Effective mass along ∇y from the ground state's density, in a rectangular lattice with plane group p2mm

In the infinite continuum, H = −∇² + (∇²√ρ)/√ρ has ground state √ρ, where

ρ = 1 − 0.4 C₁ − 0.4 C₂
C₁ = cos y
C₂ = cos x cos y

The coordinates are the phases of the reciprocal basis vectors, in which ∇² = ∂x² + 2∂y². For small k along ∇y the lowest band is φ|k|². Bound φ = m/m*, which is also a mean-field condensate's superfluid fraction at this density.

Bounds are rounded outwards (lower ones down, upper ones up). Percentages come from the printed numbers.

For periodic u, the state √ρ exp(iκ(y + u)) has energy κ²J, where J = ⟨ρ|∇(y + u)|²⟩ is a mean over the cell. The best u is exact to order κ², so φ = min J/2. Term by term, 0.2 ≤ ρ ≤ 1.8, so φ ≥ 0.2. By Cauchy–Schwarz, any conserved current also gives a lower bound. A uniform one gives φ ≥ 1/⟨1/ρ⟩ ≥ 0.83, and straight streamlines (Leggett) the mean of each line's harmonic mean, φ ≥ 0.86. At fixed y, ρ averages to 1 − 0.4 cos y, so the best u(y) gives the harmonic mean of that, φ ≤ 0.92.

Any u has a residual r = ∇·ρ∇(y + u), and correcting it would lower J by exactly ⟨r (−∇·ρ∇)⁻¹ r⟩. Replacing ρ there by its extremes puts the minimum between J − R/0.2 and J − R/1.8, where R = ⟨r (−∇²)⁻¹ r⟩. These five waves are needed, with −∇²f = tf:

wave | t | mean square
f₁ = sin y | 2 | 1/2
f₂ = cos x sin y | 3 | 1/4
f₃ = sin 2y | 8 | 1/2
f₄ = cos x sin 2y | 9 | 1/4
f₅ = cos 2x sin 2y | 12 | 1/4

∇y·∇C₁ = −2 f₁ and ∇y·∇C₂ = −2 f₂. So u = 0 has r = 0.8 f₁ + 0.8 f₂ and R = 0.8²×(1/2)/2 + 0.8²×(1/4)/3 ≈ 0.2133, giving 0.46 ≤ φ ≤ 0.95, which gains nothing from below. Next vary u in f₁ and f₂.

−∇·(C₁∇f₁) = 2 f₃
−∇·(C₂∇f₁) = 2 f₄
−∇·(C₁∇f₂) = (5/2) f₄
−∇·(C₂∇f₂) = f₃ + (3/2) f₅

With coefficients c₁ and c₂, J = 2 − 0.8 c₁ − 0.4 c₂ + c₁² + 0.75 c₂². Near its minimum, u = 0.4 f₁ + 0.27 f₂ has J ≈ 1.7867 and
r = −0.01 f₂ + 0.428 f₃ + 0.59 f₄ + 0.162 f₅.
Then R ≈ 0.0217 (52.8% from f₃, 44.6% from f₄, 2.52% from f₅ and the rest from f₂), so 0.839 ≤ φ ≤ 0.888. The best u has the symmetry of ∇y·∇ρ, and all such waves up to a cutoff give:

symmetrized waves in u | J/2 ≤ | φ ≥ | φ ≤ | width/(1 − φ) | time
2 with t ≤ 3 | 0.894 | 0.839 | 0.888 | 40% | 0.8 ms
5 with t ≤ 9 | 0.8817 | 0.8719 | 0.8806 | 7.2% | 0.7 ms
11 with t ≤ 19 | 0.8794 | 0.8770 | 0.8792 | 1.8% | 0.6 ms
25 with t ≤ 48 | 0.87872 | 0.87836 | 0.87868 | 0.26% | 6 ms
57 with t ≤ 102 | 0.8786084 | 0.8786029 | 0.8786078 | 0.0040% | 1 ms
126 with t ≤ 228 | 0.87860661 | 0.87860654 | 0.87860660 | 4.9×10⁻⁵% | 6 ms

So 1.13816581 ≤ m*/m ≤ 1.13816590. Second order in ρ − 1 gives 1 − 0.2133/2, which is provably too high, by about 12% of 1 − φ. Along ∇x, φ lies in [0.985, 0.986], so that direction is lighter.

Changing the modulation gives:

ρ | second order | certified φ
1 − 0.2 C₁ − 0.2 C₂ | 0.973 | [0.972, 0.973]
1 − 0.4 C₂ | 0.973 | [0.972, 0.973]
1 − 0.4 C₁ | 0.920 | [0.916, 0.917]